Proving the ground-state spin of a dimer of σ-bonded four-orbital ions with 10 electrons as the hopping varies

The cluster has eight orbitals and 10 electrons, with model parameters in eV:
- ions A and B: orbitals σ, a, b and c at ε = 0, with a, b and c raised by 0.5; U = 3, J = 0.7
Each atom has Σ εᵢnᵢ + U Σ nᵢ↑nᵢ↓, plus Kanamori's (U − 5J/2)nᵢnⱼ − 2J Sᵢ·Sⱼ + J(c†ᵢ↑c†ᵢ↓cⱼ↓cⱼ↑ + h.c.) for each pair of its orbitals. The hopping −t Σσ (c†ᵢσ cⱼσ + h.c.) has t = 1.4 for A(σ)–B(σ).

Let H(λ) be this Hamiltonian with every hopping multiplied by λ. E(S) is the finite model's lowest energy with 10 electrons and total spin S. Which spin is lowest at each point of 1 ≤ λ ≤ 2?

Lower bounds are rounded down, intervals where the spin is proved are rounded inwards, and those that contain a crossing outwards. Percentages come from the printed intervals.

Values on a grid prove nothing in between, but each E is a minimum of functions linear in λ, and so is concave. It therefore lies above the chord through any two lower bounds, between their points, and below the straight line ⟨H(λ)⟩ of any one trial state, whose slope is that state's hopping energy per unit λ. The lower bounds below come from verified Cholesky factorizations (the numbers of multiplets are 1176 for S = 0 and 28 for S = 3; 5.9 s in all), and the lines from the lowest state at each point, rounded upwards.

λ | E(0) ≥ | line above E(0) | E(3) ≥ | line above E(3) | other spins ≥
1 | 29.3264 | 31.2241 − 1.8976λ | 28.8794 | 30.2123 − 1.3328λ | 29.0633
1.5 | 28.2676 | 31.7052 − 2.2916λ | 28.2023 | 30.2558 − 1.3689λ | 28.3521
1.567 | 28.1129 | 31.7586 − 2.3264λ | 28.1105 | 30.2596 − 1.3714λ | 28.1965
2 | 27.0669 | 32.0461 − 2.4895λ | 27.5140 | 30.2786 − 1.3822λ | 27.1426

The lines above E(3) from λ = 1 and 1.5 meet at λ ≈ 1.205, at a height of 28.6063. The nearest rival chord, under the other spins, is at 28.7717 there and clears both ends too, so S = 3 on that whole interval. Between λ = 2 and 1.567, the chord under E(3) minus the line 32.0461 − 2.4895λ above E(0) goes from 0.4469 to −0.0345535, which gives S = 0 from 2 down to 1.599. The points were chosen one at a time, each near the middle of a long stretch that was still open. Using every interval's chords and the lines from its two ends, they decide this much:

point added | proved | share of the range left open
1 and 2 | S = 3 on (1, 1.31); S = 0 on (1.87, 2) | 56%
1.5 | S = 3 on (1, 1.563); S = 0 on (1.572, 2) | 0.90%
1.567 | S = 3 on (1, 1.5691); S = 0 on (1.5698, 2) | 0.070%

The septet and the singlet cross somewhere in 1.5691 ≤ λ ≤ 1.5698. At λ = 1.567 their lines' slopes are −1.3714 and −2.3264, so raising λ favours the singlet.